Free energy of the spin-½ XYZ model on the martini lattice with two types of bond at T = 6

The infinite martini lattice has sites A, B, C and D in each cell (x,y). With a bare letter meaning cell 0, the bonds of type 1 are the translates of A–B, A–C and B–C; those of type 2 are the translates of A–D(0,−1), B–D(−1,0) and C–D. Each site has Pauli matrices X, Y, Z, and H is the sum of −XᵢXⱼ − 2 YᵢYⱼ − 3 ZᵢZⱼ over bonds of type 1 and −(1/4) XᵢXⱼ − (1/2) YᵢYⱼ − (3/4) ZᵢZⱼ over bonds of type 2. Bound f = −T ln tr e^(−H/T) per site.

Bounds are rounded outwards (lower ones down, upper ones up). Gaps and their scale Δ come from the printed numbers, and Δ is rounded up.

Cover the lattice with copies of a tile of N sites. The product of their Gibbs states gives Nf ≤ −T ln tr e^(−H_tile/T) + ⟨cut bonds⟩ (Gibbs–Bogoliubov). For a lower bound, put bonds related by H's symmetries in one class, and divide each coupling in the tile by the share of its class that the tiles keep. H is then the mean of that tiling's symmetric images, and as f is concave in H, Nf is at least the scaled tile's free energy.

The tile 1 = A, 2 = B, 3 = C, 4 = D has these levels.
even number of ↓: −10.258, −10.072, −2.757, −2.072, 5.515, 6, 6.145, 15/2
odd number of ↓: −9.083, −8.594, −2.795, −2.699, 5, 11/2, 6.282, 6.390
With them unrounded, the trace is e^(1.71) + e^(1.68) + e^(1.51) + e^(1.43) + e^(0.47) + … ≈ 28.72, and the cut bonds average zero, so f ≤ −5.0363. Scaling 3–4 by 3 makes the trace e^(1.98) + e^(1.90) + e^(1.46) + e^(1.19) + e^(0.57) + … ≈ 31.043, so f ≥ −5.1531.

These are the bounds from the tiles found to keep the most squared coupling, with times that leave out that search.
N | bonds kept | f ≥ | f ≤ | time
4 | 4 of 6 | −5.1531 | −5.0363 | 0.01 s
8 | 9 of 12 | −5.1122 | −5.0442 | 0.04 s

Now order the sites by y, then x, then letter. Give each a shield, a few earlier sites, and let h be its bonds to earlier sites. By strong subadditivity, f is at least the mean over sites of ⟨h⟩ − T[S(site and shield) − S(shield)]. Each term alone is at least −T ln λmax(R), where R is e^(−h/T) traced over the site.
A has the earlier neighbour D(0,−1), and R = 2.024. Its shield then grows by D(−1,0), D(1,−1), D(2,−1).
B has the earlier neighbours A, D(−1,0), and R has eigenvalues 2.193, 2.317, 2.465, 2.554. Its shield then grows by D(1,−1), D(2,−1).
C has the earlier neighbours B, A, and R has eigenvalues 2.000, 2.467, 3.094, 3.471. Its shield then grows by D(1,−1), D(−1,0).
D has the earlier neighbour C, and R = 2.024. Its shield then grows by D(1,−1), D(−1,0), D(2,−1).
So −(3/2) ln(2.024 × 2.554 × 3.471 × 2.024) gives f ≥ −5.39. The Markov entropy decomposition instead minimizes that mean over density matrices that agree wherever their images under H's symmetries overlap, with shields grown to k sites. Its gap to the best tiling's f ≤ −5.0442 is given relative to Δ = 0.913, the most that the best lower bound lets f lie below −T ln 2.
k | unknown averages | f ≥ | gap/Δ | time
1 | 9 | −5.0896 | 5.0% | 0.1 s
2 | 15 | −5.0723 | 3.1% | 0.09 s
3 | 78 | −5.0719 | 3.0% | 0.2 s
4 | 354 | −5.0713 | 3.0% | 0.4 s

These are some uncertified averages in the density matrices that attain those bounds, with a dash where none of them holds the sites.
average | k = 1 | k = 2 | k = 4
⟨XX⟩ on A, B | −0.005 | −0.005 | −0.005
⟨YY⟩ on A, B | 0.264 | 0.264 | 0.263
⟨ZZ⟩ on A, B | 0.534 | 0.533 | 0.533
⟨XX⟩ on A, D(0,−1) | 0.028 | 0.029 | 0.029
⟨YY⟩ on A, D(0,−1) | 0.089 | 0.074 | 0.073
⟨ZZ⟩ on A, D(0,−1) | 0.171 | 0.123 | 0.119
⟨ZZ⟩ on A, D(−1,0) | 0.278 | 0.075 | 0.070
⟨ZZ⟩ on D(0,−1), D(−1,0) | – | 0.053 | 0.008
⟨ZZ⟩ on C, D(1,−1) | – | 0.368 | 0.002

For comparison, the high-temperature series −T ln 2 − (357/64)T⁻¹ − (567/128)T⁻² + (59347/2048)T⁻³ is no bound. It is set beside the bounds on f here.
T | k = 3 ≥ | tiles ≤ | series
24 | −16.874 | −16.866 | −16.874
12 | −8.796 | −8.781 | −8.797
6 | −5.072 | −5.044 | −5.077
3 | −3.580 | −3.525 | −3.358
3/2 | −3.063 | −2.959 | 1.859